Delsarte–Yudin and Cohn–Woo three-point bounds for 15 axes on ℝP² with the frame potential (1 − r²)⁷

N = 15 undirected axes in ℝ³ act as classical particles. Two at an angle θ have the distance r = sin θ. The energy E sums (1 − r²)⁷ over all 105 pairs, and E₀ is its minimum.

Bounds are rounded outwards (lower ones down, upper ones up). The percentages that pairs and triples leave or close come from the printed bounds, and shares of the slack are rounded so that they add up.

With t = cos²θ, a pair has f(t) = t⁷. The zonal polynomials of ℝP² are P₁ = (3t − 1)/2, P₂ = (35t² − 30t + 3)/8, P₃ = (231t³ − 315t² + 105t − 5)/16, P₄ = (6435t⁴ − 12012t³ + 6930t² − 1260t + 35)/128, … By the addition theorem, each structure factor S_k = 1 + (2/15) Σ_pairs P_k(t) is a sum of squares. For h = Σ c_k P_k,
E = 112.5 c₀ − 7.5 h(1) + Σ_pairs (f − h) + 7.5 Σ_(k≥1) c_k S_k,
so E₀ ≥ 112.5 c₀ − 7.5 h(1) if h ≤ f and c₁, c₂, … ≥ 0.

Where should h touch f? The uniform moments are ⟨t^j⟩ = 1/3, 1/5, 1/7, 1/9, … If S₁ to S_m vanished, a particle's 14 partners would have Σ t^j = 15⟨t^j⟩ − 1 = 4, 2, 8/7, 2/3, … up to j = m. Rule m, the Gauss or Radau quadrature for these sums, puts w partners at each root t of a polynomial. As f's derivatives are nonnegative, its Hermite interpolant there is an h ≤ f. Each has c_k ≥ 0, and proves E₀ ≥ 7.5 Σ w f. The last column is the rule's own 1 + Σ w P_(m+1)(t), which no real configuration can make negative. All entries are calculated from the unrounded t and w.
m | polynomial | t (w) | f(t) | lower bound | S_(m+1)
1 | 7t − 2 | 2/7 (14) | 0.0001554 | 0.01 | −3.8
2 | t(2t − 1) | 0 (6), 1/2 (8) | 0, 0.007813 | 0.468 | −2.1
3 | 21t² − 14t + 1 | 0.081 (8.32), 0.585 (5.68) | 2.359×10⁻⁸, 0.02353 | 1.002 | 0
The rule for m = 4 is the same. Rule 3 has S₅ = 4.8, S₆ = −0.85, S₇ = 0.40, S₈ = 0.77, S₉ = 1.3. Imposing S_k ≥ 0 up to k = 16 gives 1.0368.

For an explicit h of degree 3, round the nodes to 0.1, 0.1, 0.6, 0.6 (doubled where h is tangent). Calculated unrounded and shown to 5 decimals (or to one digit where that would give 0), f's divided differences are
order 0: 1×10⁻⁷, 1×10⁻⁷, 0.02799, 0.02799
order 1: 0.00001, 0.05599, 0.32659
order 2: 0.11196, 0.54121
order 3: 0.8585
h = 1×10⁻⁷ + 0.00001(t − 0.1) + 0.11196(t − 0.1)² + 0.8585(t − 0.1)²(t − 0.6)
= −0.00403 + 0.08922t − 0.57484t² + 0.8585t³
= 0.03338 + 0.13981 P₁ + 0.13619 P₂ + 0.05946 P₃.
Here f − h = (t − 0.1)²(t − 0.6)² f⁽⁴⁾(ξ)/24 ≥ 0, h(1) = 0.3688 and E₀ ≥ 0.98.

Could real particles follow rule 3? Call its shells A, B. The polynomials ℓ_a = Σ ℓ_ak P_k that are 1 on shell a and 0 on the others are 0.5 − 1.3229 P₁, 0.5 + 1.3229 P₁. Sums of their products would be uniform averages, so a pair in shell c, at t, would carry 15 Σ ℓ_ak ℓ_bk P_k(t)/n_k − ℓ_a(1)δ_bc − ℓ_b(1)δ_ac triangles with the other sides a and b, where n_k = 1, 5 counts harmonics. The table uses the unrounded t and ℓ.
ab on c | Gram determinant (best signs) | count
AA on A | 0.802 | 3.411
AB on A | 0.376 | 3.911
BB on A | 0.082 | 1.766
AA on B | 0.376 | 5.734
AB on B | 0.082 | 2.589
BB on B | 0.14 | 2.089
The counts aren't all integers.

For three distinct particles x, y, z let u = x·y, v = x·z, p = y·z − uv and q = (1 − u²)(1 − v²). The zonal polynomials of the azimuths about x become Q₀ = 1, Q₁ = p, Q₂ = 2p² − q, Q₃ = 4p³ − 3pq, Q₄ = 8p⁴ − 8p²q + q², Q₅ = 16p⁵ − 20p³q + 5pq², … Averaged over triples, for i, j of the parity of k, M_k[i, j] = 13⟨u^i v^j Q_k⟩ + ⟨u^(i+j) (1 − u²)^k⟩ is positive semidefinite, by the same addition theorem, and the Gram determinant requires q ≥ p². A semidefinite program adds this up to total degree D, and interval arithmetic verifies its bound.
D | moments | nearest shells t (w) with w > 0.06, uncertified | lower bound | seconds
12 | 33 | 0.05 (4.9), 0.14 (3.6), 0.59 (5.5) | no gain | 0.5
16 | 63 | 0.06 (5.5), 0.15 (3), 0.59 (5.5) | 1.0387 | 0.6
20 | 107 | 0.05 (5.1), 0.15 (3.4), 0.37 (0.3), 0.6 (5.3) | 1.0698 | 4.3
24 | 168 | 0.08 (7.7), 0.26 (1), 0.6 (5.2) | 1.0892 | 24
At D = 24 the partners aren't all resolved into sharp shells. Each t is a group's mean, and the rms spread about the means is 0.04.

The best of 1000 numerical descents has, numerically, the point group D3d, 4 kinds of site (6 + 3 + 3 + 3) and the Delaunay coordinations 5 (×6), 6 (×9), with t from 0.002 to 0.635. Its verified energy gives 1.0892 ≤ E₀ ≤ 1.1217. Pairs alone leave 7.6% of the upper bound. Triples close 0% of that at D = 12, 2.2% at D = 16, 38.9% at D = 20 and 61.7% at D = 24, leaving 2.9%.

At D = 20 the gain over pairs (uncertified) falls to 93% without M₀, 57% without M₁, 61% without M₂, 60% without M₃, 73% without M₄ and 72% without M₅. It stays above 95% without q ≥ p². These tests don't cover the other constraints. At D = 24, S₁ to S₇ are 0.0015, 0.0028, 0.019, 0.32, 3.7, 0.35, 0.027 in the relaxed optimum and 5.9×10⁻⁵, 0.0093, 0.037, 0.31, 3.7, 0.21, 0.093 in the trial. On the trial, the certificate's slack comes from M₅ (24%), penalized triangles (15%), M₁ (12%), M₄ (11%), M₂ (10%), M₀ (9%), M₆ (9%) and smaller terms (10%).